Exactly solvable pieces for the SU(3) Heisenberg model on a modulated dice lattice, J = (1, 1/2, 1/4)

SU(3) spins, each with three colours, sit on an infinite dice lattice with a periodic pattern of couplings. Its 2D cell has nine sites (A1, A2, B, C1 to C6), and C2(−1,0) is C2 shifted by (−1,0) cells. Each cell's 18 bonds form three symmetry classes:
class 1, J₁ = 1: A1–C2(−1,0), A1–C5, A1–C6, A2–C1(1,−1), A2–C3, A2–C4 (making three-arm stars)
class 2, J₂ = 1/2: A1–C1, A1–C3(−1,0), A1–C4, A2–C2(0,−1), A2–C5(1,0), A2–C6 (making three-arm stars)
class 3, J₃ = 1/4: B–C1, B–C2, B–C3, B–C4(0,1), B–C5(0,1), B–C6 (making six-arm stars)
H = Σ J Pᵢⱼ counts each bond once, and Pᵢⱼ swaps two sites' colours. Bound the ground-state energy per site, e.

Decimal bounds are rounded outwards (lower ones down, upper ones up). Gaps and percentages come from the printed numbers.

Let pₖ be the mean of ⟨P⟩ over class k. The classes have 2/3, 2/3 and 2/3 bonds per site, so e = (2/3)p₁ + (1/3)p₂ + (1/6)p₃. An operator inequality on a small piece, averaged over its symmetry copies, constrains p₁, p₂ and p₃ in any state. Minimizing e under such constraints gives a lower bound. A piece's sites are numbered as listed. The sum C of all swaps within a set equals Σ (column − row) over the boxes of its Young diagram, which has at most three rows, and subsets' diagrams combine by the Littlewood–Richardson rule. Diagrams are given by row lengths, in the order of the C terms.

Single bonds allow −1 ≤ p₁, p₂, p₃ ≤ 1, so e ≥ −7/6, with the optimum p = (−1, −1, −1).

Stars.
(a) On the four-arm star {A1, C1, C5, C6, C2(−1,0)}, P₁₂+P₁₃+P₁₄+P₁₅ = C(1…5) − C(2…5) has minimum −2, at [2,2,1] [2,2] (C = −2, 0) and [3,1,1] [3,1] (C = 0, 2), and next −1, at [4,1] [4] (C = 5, 6). Its bonds 1–3, 1–4, 1–5 (class 1) and 1–2 (class 2) give 3p₁ + p₂ ≥ −2, which the last optimum's −4 violates.
(b) On the six-arm star {A1, C1, C4, C5, C6, C2(−1,0), C3(−1,0)}, P₁₂+P₁₃+P₁₄+P₁₅+P₁₆+P₁₇ = C(1…7) − C(2…7) has minimum −2, at [3,3,1] [3,3] (C = 1, 3), [4,2,1] [4,2] (C = 3, 5) and [5,1,1] [5,1] (C = 7, 9), and next −1. Its bonds 1–4, 1–5, 1–6 (class 1) and 1–2, 1–3, 1–7 (class 2) give 3p₁ + 3p₂ ≥ −2, which the last optimum's −6 violates.
(c) The six-arm star {B, C1, C2, C3, C6, C4(0,1), C5(0,1)} has the levels of (b). Its six bonds of class 3 give 6p₃ ≥ −2, which the last optimum's −6 violates.
By (a), (b) and (c), e = (1/6)(3p₁ + p₂) + (1/18)(3p₁ + 3p₂) + (1/36)(6p₃) ≥ −1/3 − 1/9 − 1/18 = −1/2, now at p = (−2/3, 0, −1/3).

Complete multipartite pieces.
(d) On the square {A1, A2, C4, C6} (opposite corners first), P₁₃+P₁₄+P₂₃+P₂₄ = C(1…4) − C(3,4) − C(1,2) has minimum −2, at [2,1,1] [2] [1,1] (C = −2, 1, −1) and [2,2] [2] [2] (C = 0, 1, 1), up to swapping like groups of sites, and next 0, for example at [2,1,1] [1,1] [1,1] (C = −2, −1, −1). Its bonds 1–4, 2–3 (class 1) and 1–3, 2–4 (class 2) give 2p₁ + 2p₂ ≥ −2, which the last optimum's −4/3 satisfies.
They gain nothing, as p = (−2/3, 0, −1/3) still satisfies both inequalities kept for these pieces. The other is p₁ + p₂ + 2p₃ ≥ −2, from equal weights on the square {A1, B, C1, C6} (opposite corners first).

Trial states give upper bounds.
A group of n sites, antisymmetrized in n colours, has P = −1 inside. Between groups of n and m sites with s colours in common, ⟨P⟩ = s/(nm).
Colour {A1, C5, C6} with 1,2,3, {A2, C3, C4} with 1,2,3 and {B, C1, C2} with 1,2,3, and repeat in every cell. Then p₁ = (4 × (−1) + 2 × 1/3)/6 = −5/9, p₂ = 1/3 and p₃ = (2 × (−1) + 4 × 1/3)/6 = −1/9, so e ≤ −5/18 < −0.2777.
Random colours have e = 7/18, and the trial state gains 2/3 on that.

Each row keeps the pieces above it, except in the last column. Gaps run from the exact fractions above to the −5/18 of the trial state, relative to that gain.
pieces added | inequalities kept for these pieces (the strongest for each left side) | e ≥ | gap | e ≥ from these and single bonds
single bonds | 6 | −1.1667 | 133% | −1.1667
stars | 11 | −0.5000 | 33% | −0.5000
complete multipartite pieces | 2 | −0.5000 | 33% | −0.7500
The last column also rests on:
  for complete multipartite pieces, e = (1/3)p₁ + (1/8)(2p₁ + 2p₂) + (1/12)(p₁ + p₂ + 2p₃) ≥ −1/3 − 1/4 − 1/6 = −3/4
Of the inequalities kept in all rows together, eight aren't printed above, as no bound in the table needs them.

So −0.5000 ≤ e ≤ −0.2777. The trial state leaves slack 2/3 in (a), 4/3 in (b) and 4/3 in (c). Multiplied by 1/6, 1/18 and 1/36, that is 50%, 33% and 17% of the gap of 2/9. With e ≤ −5/18, single bonds and the lettered inequalities force p₁ ≤ 0.000; p₂ ≥ −0.667; p₃ ≥ −0.334.

With unweighted pieces alone, the bound depends on the number of colours as follows:
colours | inequalities that decide | e ≥
2 | 3p₁ + p₂ ≥ −1 (four-arm star); 3p₁ + 3p₂ ≥ −1 (six-arm star); 6p₃ ≥ −1 (six-arm star) | −1/4
3 | 3p₁ + p₂ ≥ −2 (four-arm star); 3p₁ + 3p₂ ≥ −2 (six-arm star); 6p₃ ≥ −2 (six-arm star) | −1/2
4 | 3p₁ + p₂ ≥ −3 (four-arm star); 3p₁ + 3p₂ ≥ −3 (six-arm star); 6p₃ ≥ −3 (six-arm star) | −3/4
5 | p₁ ≥ −1 (bond); 3p₁ + 3p₂ ≥ −4 (six-arm star); 6p₃ ≥ −4 (six-arm star) | −8/9
6 | p₁ ≥ −1 (bond); 3p₁ + 3p₂ ≥ −5 (six-arm star); 6p₃ ≥ −5 (six-arm star) | −37/36
8 | p₁ ≥ −1 (bond); p₂ ≥ −1 (bond); p₃ ≥ −1 (bond) | −7/6